Is there a gap in a qubit chain with the moves 0110 ↔ 1001 and 1010 ↔ 1100?

Each site of an infinite chain has the states |0⟩, |1⟩, and H = Σhᵢ, where hᵢ acts on 4 consecutive sites as P₁ + P₂ + 2P₃, with orthogonal projectors on
P₁: |0110⟩ − |1001⟩
P₂: |1010⟩ − |1100⟩
P₃: the span of |0010⟩, |0011⟩
Bound Δ, the infimum of the positive spectrum over all finite defects and domain walls between zero-energy states.

All bounds are rounded outwards (lower ones down, upper ones up). The percentage width comes from the printed bounds, as does the percentage after “at least”, which is rounded down.

The moves conserve the count N(1). Up to period 3, the repeating patterns on which no term acts are 0 and 1.

Upper bounds. H maps a finite defect in such patterns only to other shapes and positions of it, and any positive level among these is at least Δ. A search of hundreds of defects for low levels gave these examples:
- …111 000… and …111 01 000… form a closed class, which stays in place. On it 2H = [[1,−1], [−1,1]]. Here there is 1 zero mode, and the next level is 1.
- …111 00 111…, …111 010 111… and …111 0110 111… form a closed class, which stays in place. On it 2H = [[6,−1,−1], [−1,1,0], [−1,0,1]]. Here the lowest level is (7 − √33)/4 ≤ 0.3139.
- …111 0001 000… belongs to a closed class of 9 shapes, which stays in place. Here the lowest level is at most 0.169201.

On 5 sites, h₁+h₂ splits the strings on which it acts into connected classes:
00010 (and 4 more with this spectrum): 2
00110 01001 (and 1 more with this spectrum): [[5,−1], [−1,1]]/2, characteristic polynomial x² − 3x + 1, eigenvalues (3 − √5)/2, (3 + √5)/2
01010 01100 10010: [[1,−1,0], [−1,2,−1], [0,−1,5]]/2, characteristic polynomial 4x³ − 16x² + 15x − 2, eigenvalues 0.159, 1.18, 2.66
10100 11000 (and 1 more with this spectrum): [[1,−1], [−1,1]]/2, eigenvalues 0, 1
10101 10110 11001: [[1,0,−1], [0,1,−1], [−1,−1,2]]/2, eigenvalues 0, 1/2, 3/2

On 7 sites, h₁+h₂+h₃+h₄ has these lowest classes:
0101000 0110000 1001000: [[1,−1,0], [−1,2,−1], [0,−1,5]]/2, characteristic polynomial 4x³ − 16x² + 15x − 2, eigenvalues 0.159, 1.18, 2.66
the 9 strings connected to 0101010: eigenvalues 0.168, 0.337, 1.22, 3/2, …
0110101 0110110 0111001 1001101 1001110 1010011 1100011: [[2,0,−1,−1,0,0,0], [0,2,−1,0,−1,0,0], [−1,−1,2,0,0,0,0], [−1,0,0,6,0,−1,0], [0,−1,0,0,5,0,0], [0,0,0,−1,0,6,−1], [0,0,0,0,0,−1,5]]/2, characteristic polynomial 64x⁷ − 896x⁶ + 5104x⁵ − 15168x⁴ + 24968x³ − 22128x² + 9267x − 1248, eigenvalues 0.240, 0.862, 1.60, 2.12, …
1010100 1011000 1100100 (and 1 more with this spectrum): [[2,−1,−1], [−1,2,−1], [−1,−1,6]]/2, characteristic polynomial (2x − 3)(2x² − 7x + 2), eigenvalues (7 − √33)/4, 3/2, (7 + √33)/4
the 9 strings connected to 1010101: characteristic polynomial (4x² − 6x + 1)(64x⁷ − 736x⁶ + 3248x⁵ − 6976x⁴ + 7692x³ − 4214x² + 1003x − 76), eigenvalues 0.138, (3 − √5)/4, 0.347, 0.877, …
1010111 1011011 1100111 (and 1 more with this spectrum): [[1,0,−1], [0,1,−1], [−1,−1,6]]/2, characteristic polynomial (2x − 1)(2x² − 7x + 2), eigenvalues (7 − √33)/4, 1/2, (7 + √33)/4

Lower bounds. Let εₘ be the least nonzero level of m consecutive terms with open ends. Terms more than 3 apart commute, so their products are ≥ 0, and ‖h‖ ≤ 2. Squaring the block and adding its translates, as Knabe did, then gives Δ ≥ (mεₘ − 3² × 2)/(m − 3), which no length below makes positive. More flexibly, a semidefinite program makes Σᵢⱼhᵢhⱼ/(m − |i − j|) − γΣhᵢ/m + Y⊗1 − 1⊗Y ≥ 0 on the block, where Y acts on the excited states of m − 1 terms, within each class of strings that they connect. Over all translates Y cancels and only distant products are missing, so H² ≥ γH and Δ ≥ γ.
m | largest matrix | εₘ ≥ | in the class of | unknowns in Y | γ | seconds
4 | 9 | 0.1379 | 1010101 | 75 | fails (≈ −0.14) | 0.08
5 | 14 | 0.1379 | 11010101 | 251 | 0.169199 | 0.4
6 | 24 | 0.1379 | 111010101 | – | not run | 0.08
7 | 42 | 0.1379 | 0111010101 | – | not run | 0.2
8 | 76 | 0.1379 | 01111010101 | – | not run | 0.3
9 | 146 | 0.1379 | 010111010101 | – | not run | 0.5

What mattered at m = 5. Each version of that inequality is limited by a worst block state (uncertified), whose products at distance 0, 1, … add up to about the best γ, in units of its energy. With Y = 0 it has ≈0, 19, 30, 11, 40% of its energy on successive terms, whereas Y forces equal shares.
version | % of its energy in the leading parts of h | products by distance | γ
Y = 0 | P₁: 56, P₂: 33, P₃: 11 | 1.113, 0.076, −1.154, −0.556, ≈0 | none
no products beyond distance 3 | P₁: 66, P₂: 25, P₃: 9 | 1.090, −0.452, −0.393, −0.084 | 0.1607
full | P₁: 66, P₂: 25, P₃: 9 | 1.090, −0.437, −0.407, −0.084, 0.006 | 0.169199

So 0.169199 ≤ Δ ≤ 0.169201, a width of 0.0012% of the upper bound. The level ε₉ ≤ 0.1380, with ≈0, ≈0, ≈0, ≈0, ≈0, 1, 35, 29, 35% of its energy on successive terms (averaged over its degenerate states), lies at least 18% below Δ: the ends put it inside the bulk gap.